Replacing the long-range repulsion in a C₇H₇ radical with one pentagon by a short-range lower bound

The molecule is C₇H₇, with the SMILES [CH2]C1=CC(=C)C=C1. Its seven carbons, numbered in that order, have one π orbital each, and the seven bonds are 1–2–3–4–5, 6–7, 2–7 and 4–6. The Hamiltonian is H = −t Σ hᵢⱼ + U Σ nᵢ↑nᵢ↓ + Σ Vᵢⱼ(nᵢ − 1)(nⱼ − 1), where hᵢⱼ = Σσ (c†ᵢσ cⱼσ + h.c.) hops along a bond. Here t = 2.4 eV and U = 11.26 eV. The geometry is idealized as flat, with bonds of 1.4 Å, regular rings and radial bonds from the rings. The last sum has each pair of atoms once. At r Å apart, Vᵢⱼ is Ohno's form U/√(1 + (Ur/14.4)²) rounded to 0.01 eV, which at the shortest distances gives 7.59 eV at 1.40 Å, 5.54 eV at 2.265 Å and 5.14 eV at 2.49 Å.

E₀ is the lowest energy of this finite Pariser–Parr–Pople model with seven π electrons. How much of the repulsion can a short-range model keep, while staying below it as an operator?

Bounds are rounded outwards (lower ones down, upper ones up), and the uniform repulsion W is rounded down. Errors come from the printed numbers.

Up to one-body terms the repulsion is ½Σᵢⱼ Vᵢⱼnᵢnⱼ, with Vᵢᵢ = U. Its rows for inequivalent atoms are:
atom 1: 11.26, 7.59, 5.14, 3.75, 2.83, 3.75, 5.14
atom 2: 7.59, 11.26, 7.59, 5.54, 3.75, 5.54, 7.59
atom 3: 5.14, 7.59, 11.26, 7.59, 5.14, 5.54, 5.54
atom 6: 3.75, 5.54, 5.54, 7.59, 5.14, 11.26, 7.59

Put xᵢ = nᵢ − ρᵢ, with ρ = (0.96, 0.99, 1.06, 0.99, 0.96, 1.02, 1.02) rounded from the symmetry-averaged density of H's numerical ground state and adjusted so that Σxᵢ = 0; all eigenvalues below are on such neutral vectors. If V − W is positive semidefinite on them, dropping ½x·(V − W)x can only lower the energy. This is Onsager's argument, and it leaves the repulsion W and a one-body potential. The simpler model's ground state, tried in the full H, also gives an upper bound. A uniform on-site W can be as large as V's least eigenvalue, 2.159 eV, whose charge pattern is (0.15, −0.56, 0.52, −0.56, 0.15, 0.16, 0.16). With W = 2.15 eV, the dropped term's mean in H's numerical ground state is spread over V's eigenvectors as follows.

eigenvalue v | ⟨x²⟩ along it | ½(v − 2.15)⟨x²⟩
2.159 | 0.5874 | 0.003
2.166 | 0.6548 | 0.005
3.840 | 0.5086 | 0.430
5.666 | 0.3127 | 0.550
7.853 | 0.1487 | 0.424
11.814 | 0.1405 | 0.679

A small semidefinite program then chooses, for each of two ranges, a W that is positive semidefinite on neutral vectors and makes that mean nearly least, and V − W ⪰ 0 is checked exactly after rounding. The table has one entry of each symmetry class where some W isn't 0.

atom or pair | V | W on-site | W up to one bond
1 | 11.26 | 5.68 | 5.15
2 | 11.26 | 0.24 | 3.71
3 | 11.26 | 4.28 | 5.29
6 | 11.26 | 2.86 | 5.31
1–2 | 7.59 | 0 | 1.29
2–3 | 7.59 | 0 | 1.52
2–7 | 7.59 | 0 | 0.96
6–7 | 7.59 | 0 | 2.24

Each interacting model's energy is certified by Cholesky factorization in every spin sector, in about 0.3 s. The best determinant found gives −13.146 eV, which is 0.956 eV above the last row's upper bound. Errors are measured from that bound, as shares of this correlation energy.

W | largest eigenvalue of V − W | dropped term's mean in H's state | Σ⟨nᵢ↑nᵢ↓⟩ in the simpler model | E₀ ≥ | E₀ ≤ | lower bound's error
none (Hartree) | 11.81 | 4.619 | 1.67 | −19.910 | −12.632 | 608%
uniform on-site | 9.66 | 2.091 | 1.42 | −16.599 | −13.546 | 261%
on-site | 8.94 | 1.365 | 1.29 | −15.689 | −13.808 | 166%
up to one bond | 5.87 | 0.717 | 1.26 | −14.892 | −14.014 | 83%
all of V | 0.00 | 0.000 | 1.18 | −14.103 | −14.102 | –

Cutting V off in the fluctuations x, while keeping the one-body potential, isn't safe. Taking U alone or U and the bonds' Vᵢⱼ as W leaves least eigenvalues of −9.10 and −9.92 eV in V − W, and gives energies of about −8.089 and −14.914 eV, the first of which is above E₀.